Inner projections for two particles on a 4-sphere, with softened dipolar repulsion

Two spin-½ fermions on the surface of a 4-sphere in ℝ⁵ have H = −½(∇₁² + ∇₂²) + V, with V = 30/(1 + r³) along the chord r, for unit radius. E is the lowest level of symmetry ¹Fᵉ, whose states are functions of r times (ζ₁z₂ − ζ₂z₁)(ζ₁² − ζ₂²), with ζ = x + iy.

Bounds are rounded outwards (lower ones down, upper ones up). Gaps come from the printed numbers.

Write the state as f(r) times the free state with orbital momenta 1 and 3. On f, H = 11 + K + V, and means ⟨…⟩ have the weight r⁷(4 − r²)³ on [0, 2]. Here Krᵏ = ¼k(k + 14) rᵏ − k(k + 6) rᵏ⁻², so Kr² = −16 + 8r² and Kr³ = −27r + (51/4)r³. Its levels are 0, 8, 18, … ⟨Krᵏ⟩ = 0 and ⟨r⟩ = 1792/1287 give ⟨r²⟩ = 2, ⟨r³⟩ = 7168/2431, ⟨r⁴⟩ = 40/9, ⟨r⁵⟩ = 28672/4199, ⟨r⁶⟩ = 32/3, ⟨r⁷⟩ = 16384/969, ⟨r⁸⟩ = 896/33 and ⟨r⁹⟩ = 327680/7429.

Schwarz's inequality gives V ≥ |g⟩⟨g|/⟨g²/V⟩ for any g. Choosing g = (K − ε)f makes this weaker repulsion solvable: it lifts as many of K's levels above ε as the quadratic form G = ⟨fg⟩ + ⟨g²/V⟩ has negative directions. Try f = 1, with Kf = 0 and 1/V = (1 + r³)/30:
⟨(1 + r³)f²⟩ = ⟨1 + r³⟩ = 1 + 7168/2431 = 9599/2431.
So G = (9599/72930)ε² − ε, negative from 0 to 7.598. Hence E − 11 ≥ 7.597.

At ε = 7.644, one level must be lifted:
f = 1 + 2.5r² + 0.76r³
g = −47.644 − 20.52r + 0.89r² + 3.88056r³
⟨fg⟩ ≈ ⟨−47.644 − 20.52r − 118.22r² − 83.62888r³ − 13.3702r⁴ + 10.3778r⁵ + 2.9492256r⁶⟩ ≈ −516.344
⟨g²/V⟩ ≈ ⟨75.665025 + 65.176992r + 11.208803r² + 62.121811r³ + 59.894789r⁴ + 11.439049r⁵ − 13.041255r⁶ − 5.2822027r⁷ + 0.23024656r⁸ + 0.5019582r⁹⟩ ≈ 516.287.
G ≈ −0.057 < 0, so E − 11 ≥ 7.644. Bazley's projection on 1, 2, 4 and 8 of K's eigenfunctions gives 7.597, 7.6407, 7.645045 and 7.645141275.

Building f from the first n of 1, r², r³, …, with Rayleigh–Ritz in the same, encloses E − 11. Gaps are relative to V's shift of this level, about 7.65.
n | lower | upper | gap | time
2 | 7.6407 | 7.6497 | 0.12% | 8 ms
3 | 7.64476 | 7.64532 | 0.0073% | 10 ms
4 | 7.6451378 | 7.6451420 | 5.5×10⁻⁵% | 10 ms
6 | 7.64514094 | 7.64514133 | 5.1×10⁻⁶% | 20 ms
8 | 7.6451412722 | 7.6451412773 | 6.7×10⁻⁸% | 40 ms
So, with Bazley's lower bound, 18.645141275 ≤ E ≤ 18.6451412773.